Frustrating spins 1 on a closed ladder of 4 rungs with crossed diagonals

All 8 sites have spin s = 1. H = Σ J Sᵢ·Sⱼ over 20 bonds:
J = 1 on 1–2, 1–4, 1–5, 2–3, 2–6, 3–4, 3–7, 4–8, 5–6, 5–8, 6–7, 7–8
J = x on 1–6, 1–8, 2–5, 2–7, 3–6, 3–8, 4–5, 4–7
As x rises from 0, bound the first point x* at which the ground state's total spin changes.

Bounds are rounded outwards (lower ones down, upper ones up), and the intercepts and slopes of the states' lines are rounded up.

Write H = A + xB. For x ≤ 0, Lieb–Mattis applies to the sublattices {1,3,6,8} and {2,4,5,7}, of spins 4×1 = 4 and 4×1 = 4, so S = 0. Let E be the lowest energy with S = 0, and F that of the other 8 sectors. Certified diagonalization (<0.1 s) gives, at x = 0:
S | multiplets | energy ≥ | slope ⟨B⟩ ≤
0 | 91 | −15.579 | 7.538
1 | 232 | −14.797 | 7.560
2 | 280 | −13.236 | 7.602
3 | 238 | −10.900 | 7.663
The 5 sectors left out have energy ≥ −7.795.

Split B into solvable pieces, with S(…) summing spins:
  S(1,3)·S(6,8) ≥ −2×(2 + 1) = −6; likewise S(2,4)·S(5,7)
So B ≥ −2×6 = −12. By Weyl, F ≥ −14.797 − 12x while E's state at x = 0 gives E ≤ −15.578 + 7.538x, so x* ≥ 0.781/19.538 ≥ 0.0399.

E and F are concave, so they lie above their chords and below their states' lines ⟨A⟩ + x⟨B⟩. The spin holds while one of E's lines is under F's chords, and has changed once one of F's lines is under E's chords.
x = 2: E ≥ −26.695 with line −4.49 − 11.101x, and F ≥ −25.14 (S = 1) with line −4.145 − 10.496x.
  −15.578 + 7.538x minus F's chord is −0.781 at 0 and 24.638 at 2, so x* ≥ 2×0.781/25.419 ≥ 0.061.
x = 1: E ≥ −16.001 with line −5.999 − 9.999x, and F ≥ −15.001 (S = 1) with line −5.499 − 9.499x.
  −15.578 + 7.538x minus F's chord is −0.781 at 0 and 6.961 at 1, so x* ≥ 1×0.781/7.742 ≥ 0.10.
x = 0.5: E ≥ −12.191 with line −13.629 + 2.879x, and F ≥ −11.298 (S = 1) with line −13.9 + 5.207x.
  [0, 0.5] is safe: at worst, where two of E's lines meet at 1.949/4.659, −12.424 < −11.870.
  −13.629 + 2.879x minus F's chord is −0.8915 at 0.5 and 4.251 at 1, so x* ≥ 0.5 + 0.5×0.8915/5.1425 ≥ 0.58.
x = 0.8: E ≥ −14.066 with line −6.667 − 9.247x, and F ≥ −13.162 (S = 1) with line −6.121 − 8.799x.
  [0.5, 0.8] is safe: at worst, where two of E's lines meet at 6.962/12.126, −11.976 < −11.759.
  [0.8, 1] is safe: at worst, at 0.8, −14.064 < −13.162.
  [1, 2] is safe: at worst, where two of E's lines meet at 1.509/1.102, −19.690 < −18.746.

So S = 0 for every x up to 2, and x* is larger, if it exists. Classical spins start to cant near 0.500. Further diagonalization finds a ground state with S = 0 at x = 3, 5 and 10.